Choosing moments to bound the energy of the dication of 1,2,4,5-tetramethylenebenzene in the Pariser–Parr–Pople model

The neutral parent is C₁₀H₁₀, with the SMILES [CH2]C1=CC(=C)C(=C)C=C1[CH2]. Its 10 carbons, numbered in that order, have one π orbital each, and the 10 bonds are 1–2–3–4–5, 6–7, 8–9–10, 2–9, 4–6 and 6–8. The Hamiltonian is H = −t Σ hᵢⱼ + U Σ nᵢ↑nᵢ↓ + Σ Vᵢⱼ(nᵢ − 1)(nⱼ − 1), where hᵢⱼ = Σσ (c†ᵢσ cⱼσ + h.c.) hops along a bond. Here t = 2.4 eV and U = 8 eV. The geometry is idealized as flat, with bonds of 1.4 Å, regular rings and radial bonds from the rings. The last sum has each pair of atoms once. At r Å apart, Vᵢⱼ is the screened form U/(2√(1 + 0.6117r²)) rounded to 0.01 eV, which at the shortest distances gives 2.70 eV at 1.40 Å, 1.87 eV at 2.42 Å and 1.66 eV at 2.80 Å.

E₀ is the lowest energy of this finite lattice model with eight π electrons. Which of 10 families of constraints raise a lower bound on it most cheaply?

Bounds are rounded outwards (lower ones down, upper ones up), and in the table of candidates, shares between 1.5% and 2% are rounded down. Unless stated otherwise, gaps and percentages come from the printed numbers.

The Hückel levels are ±5.527, ±3.883, ±3.127, ±1.483 and 0 (twice) eV, so eight free electrons close a shell below a gap of 1.483 eV, at a total of −28.04 eV. With the interaction, the best determinant found, which breaks spin symmetry with |n↑ − n↓| up to 0.43, gives E₀ ≤ −18.178 eV, and a Lanczos vector of spin 0 over 44,100 determinants gives E₀ ≤ −19.964 eV. Their difference, 1.786 eV, serves as the correlation energy.

A ground state makes the matrix ⟨A†B⟩ positive semidefinite for A, B in any list of operators, and has ⟨A†(Σnᵢ − 8)⟩ = 0, so the least ⟨H⟩ under these conditions is a lower bound. The first list has 1, cᵢσ, nᵢ, nᵢ↑nᵢ↓, cᵢ↑cᵢ↓, the spins Sᵢ and their adjoints. Averaging over spin rotations and the four permutations of the atoms that preserve H leaves 104 unknown moments, and the bound is −27.226 eV. No state has the optimal moments found. They make atom 2 empty, single and double with probabilities p₀ = 0.020, p₁ = 0.980 and p₂ = 0.000, for which Cauchy–Schwarz limits √(⟨h₁₂⟩² + ⟨h₂₃⟩² + ⟨h₂₉⟩²) to √(8p₁)(√p₀ + √p₂) = 0.40, yet they have √(1.418² + 1.139² + 0.725²) = 1.96.

At atom 2 the equations of motion are
  [c₂↑, H] = −2.4c₁↑ − 2.4c₃↑ − 2.4c₉↑ + 8n₂↓c₂↑ + φc₂↑,
  [n₂↓c₂↑, H] = 8n₂↓c₂↑ + φn₂↓c₂↑ − 2.4(n₂↓c₁↑ − S⁻₂c₁↓ + c†₁↓c₂↑c₂↓) − 2.4(n₂↓c₃↑ − S⁻₂c₃↓ + c†₃↓c₂↑c₂↓) − 2.4(n₂↓c₉↑ − S⁻₂c₉↓ + c†₉↓c₂↑c₂↓),
where φ = 2.7(n₁ − 1) + 2.7(n₃ − 1) + 2.7(n₉ − 1) + 1.87(n₄ − 1) + … is the potential of the other atoms.
They suggest some of these 10 candidates, each taken together with adjoints, spin-rotated images and i ↔ j:
- Hubbard operators: nᵢ↓cᵢ↑ on the 10 atoms
- bond hops: c†ᵢσ cⱼσ′ on the 10 bonds
- bond pairs: cᵢσ cⱼσ′ on the 10 bonds
- spin-dressed electrons: Sᶻᵢcⱼ↑ + S⁻ᵢcⱼ↓ on the 10 bonds
- charge-dressed electrons: nᵢcⱼ↑ on the 10 bonds
- assisted hops: Σσ (nᵢ,−σ − ½)c†ᵢσ cⱼσ on the 10 bonds
- spin-dressed Hubbard operators: Sᶻᵢ(nⱼ↓ − ½)cⱼ↑ + S⁻ᵢ(nⱼ↑ − ½)cⱼ↓ on the 10 bonds
- distant charge dressings: nᵢcₖ↑ on the 14 pairs i, k two bonds apart
- distant pairs: cᵢσ cₖσ′ on the 14 pairs i, k two bonds apart
- two-site density matrices: ρ ⪰ 0 on the 10 bonds

Each round tries every candidate left. The table gives the share of the remaining gap that it closes, and in brackets the moments that it adds. Of those that close at least 2% and a third of the round's largest share, the best per added moment is kept. A row ends when its family is kept. We stop after six rounds. Figures for sets whose bounds aren't printed use unrounded values.

candidate | round 1 | round 2 | round 3 | round 4 | round 5 | round 6
Hubbard operators | 71% (38) | 62% (30)
bond hops | 67% (121) | 51% (116) | 28% (116)
bond pairs | 29% (55) | 6% (50) | 0% (50) | 9% (42) | 7% (42)
spin-dressed electrons | 0% (97) | 35% (89) | 22% (129) | 35% (118)
charge-dressed electrons | 25% (97) | 18% (89) | 25% (129) | 19% (118) | 19% (183) | 16% (183)
assisted hops | 33% (203) | 14% (195) | 13% (191) | 11% (256) | 13% (245) | 10% (245)
spin-dressed Hubbard operators | 0% (111) | 19% (103) | 9% (129) | 11% (129) | 15% (177) | 13% (177)
distant charge dressings | 1.5% (157) | 2% (157) | 14% (193) | 12% (178) | 11% (292) | 8% (292)
distant pairs | 0% (92) | 1% (92) | 0% (85) | 3% (67) | 1.5% (67) | 6% (115)
two-site density matrices | 34% (8)

round | added | moments | largest block | seconds for the kept set | E₀ ≥ | gap/correlation energy
1 | two-site density matrices | 112 | 6 | 0.1 | −24.762 | 269%
2 | Hubbard operators | 142 | 6 | 0.1 | −21.775 | 101%
3 | bond hops | 258 | 11 | 0.2 | −21.271 | 73%
4 | spin-dressed electrons | 376 | 11 | 0.4 | −20.810 | 47%
5 | bond pairs | 418 | 11 | 0.4 | −20.754 | 44%
6 | charge-dressed electrons | 601 | 16 | 1.3 | −20.631 | 37%

The spin-dressed electrons work together with the two-site density matrices: they raise the bound by under 0.001 eV in round 1, but by 1.693 eV in round 2. Once the Hubbard operators are in, the gain from bond hops falls from 2.464 eV to 0.504 eV. Leaving one family out of the final set multiplies its gap by 1.01 (two-site density matrices), 1.65 (Hubbard operators), 1.45 (bond hops), 1.56 (spin-dressed electrons), 1.02 (bond pairs) and 1.18 (charge-dressed electrons).

Here are some uncertified moments of the optima found, beside the symmetry-averaged trial state's. Spin correlations are left out where the energy needn't fix them yet.

moment | round 1 | round 2 | round 6 | trial state
⟨n₁⟩ | 0.655 | 0.709 | 0.714 | 0.707
⟨n₂⟩ | 0.933 | 0.908 | 0.914 | 0.939
⟨n₃⟩ | 0.823 | 0.766 | 0.744 | 0.708
⟨n₁↑n₁↓⟩ | 0.019 | 0.029 | 0.035 | 0.043
⟨n₂↑n₂↓⟩ | 0.077 | 0.152 | 0.154 | 0.169
⟨n₃↑n₃↓⟩ | 0.017 | 0.068 | 0.065 | 0.074
⟨h₁₂⟩ | 1.200 | 1.294 | 1.288 | 1.340
⟨h₂₃⟩ | 1.182 | 1.079 | 1.061 | 1.068
⟨h₂₉⟩ | 0.966 | 0.789 | 0.773 | 0.684
⟨S₁·S₂⟩ | – | – | −0.246 | −0.267
⟨S₂·S₃⟩ | – | – | −0.164 | −0.145
⟨S₂·S₉⟩ | – | – | −0.084 | −0.062

The mean occupations per one-electron orbital, each rounded on its own, are:

level | round 1 | round 2 | round 6 | trial state
−5.527 | 1.984 | 1.978 | 1.952 | 1.954
−3.883 | 1.994 | 1.943 | 1.927 | 1.927
−3.127 | 1.972 | 1.919 | 1.903 | 1.915
−1.483 | 1.944 | 1.563 | 1.668 | 1.798
0.000 | 0.019 | 0.269 | 0.199 | 0.115
1.483 | 0.006 | 0.001 | 0.069 | 0.068
3.127 | 0.0003 | 0.029 | 0.030 | 0.046
3.883 | 0.056 | 0.016 | 0.034 | 0.037
5.527 | 0.005 | 0.013 | 0.019 | 0.026

With the multipliers checked in interval arithmetic, the families kept give −20.631 ≤ E₀ ≤ −19.964 eV. For the plain Hubbard model on the same graph, in units of t, here is the bracket with the first list and Hubbard operators, and the share of it that one more family closes.

model | Hubbard, U = 1t | Hubbard, U = 2t | Hubbard, U = 4t
E₀ ≤ | −10.201 | −9.053 | −7.512
E₀ ≥ | −10.329 | −9.433 | −8.467
bond hops | 0% | 1% | 11%
bond pairs | 0% | 0% | 0%
spin-dressed electrons | 46% | 49% | 57%
charge-dressed electrons | 22% | 21% | 29%
assisted hops | 0% | 1% | 17%
spin-dressed Hubbard operators | 17% | 18% | 26%
distant charge dressings | 20% | 12% | 9%
distant pairs | 0% | 0% | 0%
two-site density matrices | 1% | 3% | 21%